A moment hierarchy for spins 1 on a ring of 36

All 36 sites have spin s = 1. H = Σ J Sᵢ·Sⱼ over 36 bonds:
J = 1 on the path 1–2–…–36, 1–36
It has 1.5×10¹⁷ states and 72 site symmetries. Enclose its ground-state energy E₀.

Bounds are rounded outwards (lower ones down, upper ones up). Gaps and percentages come from the printed bounds.

Luttinger–Tisza. The matrix J has det(x − J) = x²(x + 2)(x + 1)²(x − 1)²(x − 2)(x² − 3)²(x³ − 3x + 1)²(x³ − 3x − 1)²(x⁶ − 6x⁴ + 9x² − 3)². Its lowest eigenvalue is −2, so J + μ ⪰ 0 for μ = 2. Then H + ½Σ μSᵢ² is a sum of squares, and E₀ ≥ −½Σ μ s(s+1) = −½(36×2×2) ≥ −72.000. With s² instead, unentangled states have ⟨H⟩ ≥ −36.000.

Or split H into solvable pieces and their symmetry images, and add up the minima. S(A) sums the spins on the sites A:
  0.5 S₁·S(2,36) ≥ −0.5×1×(2 + 1) = −1.5 [36 images]
Pairs in several pieces get their full J: 2×0.5 = 1 on 1–2 (and pairs equivalent by symmetry). So E₀ ≥ −36×1.5 = −54. Luttinger–Tisza's optimum would make 0.5 S₁·S(2,36) ≈ −2.00, below its minimum.

Singlets on 1–36, 2–3, 4–5, 6–7, 8–9, 10–11, 12–13, 14–15, 16–17, 18–19, 20–21, 22–23, 24–25, 26–27, 28–29, 30–31, 32–33, 34–35 give E₀ ≤ −18×2 = −36.

Matrix-product states of spin 0 keeping 10, 30 and 100 multiplets (4 s) certify E₀ ≤ −50.411, −50.453 and −50.453. From below, minimize ⟨H⟩ over moments that obey ⟨O†O⟩ ≥ 0 for O in a growing span of operators, and two commutator conditions that any ground state meets. Quadratics are Sᵢ·Sⱼ, Sᵢ×Sⱼ and the symmetric traceless tensors SᵢᵃSⱼᵇ (also with i = j). Gaps are relative to the best trial energy, −50.453:
  the identity and the 36 spins, which is Luttinger–Tisza with the best μ (18 moments, <0.1 s): E₀ ≥ −72.000, gap 43%
  + quadratics on the 36 bonds (105 moments, 0.1 s): E₀ ≥ −52.023, gap 3.1%
  + quadratics on 72 pairs within distance 2 (220 moments, 0.2 s): E₀ ≥ −51.644, gap 2.4%
  + quadratics on 324 pairs within distance 9 (1942 moments, 15 s): E₀ ≥ −51.047, gap 1.2%
  + ⟨[H, Sᵢ·Sⱼ×Sₖ]⟩ = 0 on connected sites (1942 moments, 10 s): no gain at this precision
  + ⟨[O†, [H, O]]⟩ ≥ 0 on bonds (1942 moments, 11 s): E₀ ≥ −50.962, gap 1.0%
  + Sᵢ(Sⱼ·Sₖ) and Sᵢ·Sⱼ×Sₖ on connected sites (2310 moments, 18 s): E₀ ≥ −50.614, gap 0.32%
So −1.4060 ≤ E₀/36 ≤ −1.4014. Entanglement gains at least −36 + 50.453 = 14.453, and the enclosure's width, 0.161, is 1.1% of that.

The quadratics gain 20.953 in reaching −51.047. That bound falls to −51.722 (3% of the gain lost) without Sᵢ·Sⱼ, falls to −58.620 (36% of the gain lost) without Sᵢ×Sⱼ and falls to −51.118 (under 1% of the gain lost) without the tensors.

Uncertified mean ⟨Sᵢ·Sⱼ⟩ in the last relaxation (trial state in brackets), for 360 of the 630 pairs:
  distance 1: −1.406 (−1.401) on 36 pairs like 1–2
  distance 2: 0.741 (0.751) on 36 pairs like 1–3
  distance 3: −0.557 (−0.577) on 36 pairs like 1–4
  distance 4: 0.403 (0.417) on 36 pairs like 1–5
  distance 5: −0.318 (−0.329) on 36 pairs like 1–6
  distance 6: 0.254 (0.255) on 36 pairs like 1–7
  distance 7: −0.214 (−0.205) on 36 pairs like 1–8
  distance 8: 0.186 (0.163) on 36 pairs like 1–9
  distance 9: −0.170 (−0.133) on 36 pairs like 1–10
  distance 10: 0.162 (0.109) on 36 pairs like 1–11
The pieces' gap of 7.0% arises as the trial state's unrounded correlations give 0.5 S₁·S(2,36) ≈ −1.40 against −1.5.

With ⟨H⟩ at most the trial energy, quadratics and commutators certify that in any ground state ⟨Sᵢ·Sⱼ⟩, averaged over the 36 pairs like 1–3, is in [0.641, 0.87], out of [−2, 1]. Likewise S(S+1) ≤ 10.4, so the total spin is at most 2. As no loop is frustrated, Lieb–Mattis does better, and gives exactly 0.